Lower bounds from smaller clusters, for charges (−2, +5, −1, −2) of masses (1.5, 1, 1, 1)

Four point charges move in continuous three-dimensional space, with H = Σ pᵢ²/2mᵢ + Σᵢ<ⱼ qᵢqⱼ/rᵢⱼ and ħ = 1. Particles 1 to 4 have charges −2, +5, −1, −2 and masses 1.5, 1, 1, 1. E is the bottom of the spectrum, at zero total momentum. Labels such as 12 name groups of particles. Bound E by splitting H.

Bounds are rounded outwards (lower ones down, upper ones up), with each ν in the sums over pairs rounded down. Gaps, and percentages of them, come from the printed numbers.

If H is split into pieces, E is at least the sum of their ground energies. An attraction −g/r with kinetic energy νk²/2, where the momentum k is conjugate to the separation, has the ground energy −g²/(2ν). An isolated pair has ν = 1/mᵢ + 1/mⱼ:
attracting pairs | g | ν | energy alone
12 | 10 | 5/3 | −30
23 | 5 | 2 | −6.25
24 | 10 | 2 | −25

Drop the repulsions (13, 14, 34) and divide each particle's kinetic energy equally among its attractions. Rounded down, the pairs get ν₁₂ = 1; ν₂₃ = ν₂₄ = 4/3, so E ≥ −½[100/1 + 25/(4/3) + 100/(4/3)] ≥ −96.88. Better, particle 2 gives 0.67 to 12 and 0.33 to 24. Then ν₁₂ = 1.336; ν₂₃ = 1; ν₂₄ = 1.33, and E ≥ −½[100/1.336 + 25/1 + 100/1.33] ≥ −87.52.

At zero total momentum p₁ can be eliminated, and any combination Σcₙpₙ with cⱼ − cᵢ = 1 (and c₁ = 0) is conjugate to the separation of i and j. A semidefinite program picks
k₁₂ = p₂ + 0.557p₃ + 0.655p₄, ν₁₂ = 1.533
k₂₃ = −0.115p₂ + 0.885p₃ + 0.002p₄, ν₂₃ = 1.505
k₂₄ = −0.251p₂ + 0.077p₃ + 0.749p₄, ν₂₄ = 1.796
To three decimals, Σνk² is 1.666p₂² + 1.665p₃² + 1.665p₄² + 1.332p₂·p₃ + 1.332p₂·p₄ + 1.331p₃·p₄, and twice the kinetic energy is 1.667p₂² + 1.667p₃² + 1.667p₄² + 1.333p₂·p₃ + 1.333p₂·p₄ + 1.333p₃·p₄. Unrounded, the latter minus the former is positive semidefinite. So E ≥ −½[100/1.533 + 25/1.505 + 100/1.796] ≥ −68.77.

A triple can also keep part of a repulsion. Each takes a positive part of the kinetic form, which fixes its three ν (rounded here, with their shares of the isolated values; the rest of each is spent in triples that lack that pair). Its energy is at least inf (hφ)/φ for its Hamiltonian h and any φ > 0 (Barta). Here log φ is a polynomial of 255 terms in compactified distances, and Bernstein expansions verify the infimum. With optimized shares:
123: potential −1.6/r₁₂ − 2.35/r₂₃ + 2/r₁₃, with ν₁₂ = 0.2729 (16%), ν₂₃ = 0.6849 (34%), ν₁₃ = 0.4215 (25%). Its pair 12 alone would have −4.690, and the triple is above −4.921.
124: potential −8.4/r₁₂ − 8.3/r₂₄ + 4/r₁₄, with ν₁₂ = 1.387 (83%), ν₂₄ = 1.621 (81%), ν₁₄ = 1.225 (74%). Its pair 12 alone would have −25.44, and the triple is above −35.576.
234: potential −2.65/r₂₃ − 1.7/r₂₄ + 2/r₃₄, with ν₂₃ = 0.9508 (48%), ν₂₄ = 0.3664 (18%), ν₃₄ = 0.7024 (35%). Its pair 24 alone would have −3.944, and the triple is above −4.389.
So E ≥ −4.921 − 35.576 − 4.389 ≥ −44.89.

From above, 200 correlated Gaussians give E ≤ −44.45, in ball arithmetic. Relative to that energy:
pieces | E ≥ | gap | seconds
pairs, equal shares | −96.88 | 118% | –
pairs, tuned shares | −87.52 | 97% | –
pairs, mixed momenta | −68.77 | 55% | 0.03
triples | −44.89 | 0.99% | 64
Thus −44.89 ≤ E ≤ −44.45, from the row for triples. Triples close 98% of the gap that pairs leave.

The rest is uncertified. The triples' own trial energies add up to −44.76, so up to about 30% of their gap comes from bounding them, and the rest from the splitting. With the repulsions dropped, the best triples would give about −67.8. In the Gaussian state the repulsion is 1.95 (13), 12.6 (14) and 1.88 (34), or 68% of the pairs' gap of 24.32. Each triple's mean in that state exceeds its bound. The last column is the loss, relative to |E|, of the best splitting without that triple and its copies.
triple | mean | excess, over all copies | loss without it
123 | −4.778 | 0.143 | 7.8%
124 | −35.444 | 0.132 | 35%
234 | −4.235 | 0.154 | 6.8%

The relaxations' optimal ⟨1/r⟩, beside the Gaussian state's:
pairs | coupling | pairs' optimum | triples' optimum | Gaussians
12 | −10 | 6.52 | 5.6 | 5.65
13 | +2 | dropped | 1.1 | 0.976
14 | +4 | dropped | 3.1 | 3.16
23 | −5 | 3.32 | 1.3 | 1.02
24 | −10 | 5.57 | 4.4 | 4.38
34 | +2 | dropped | 1.1 | 0.938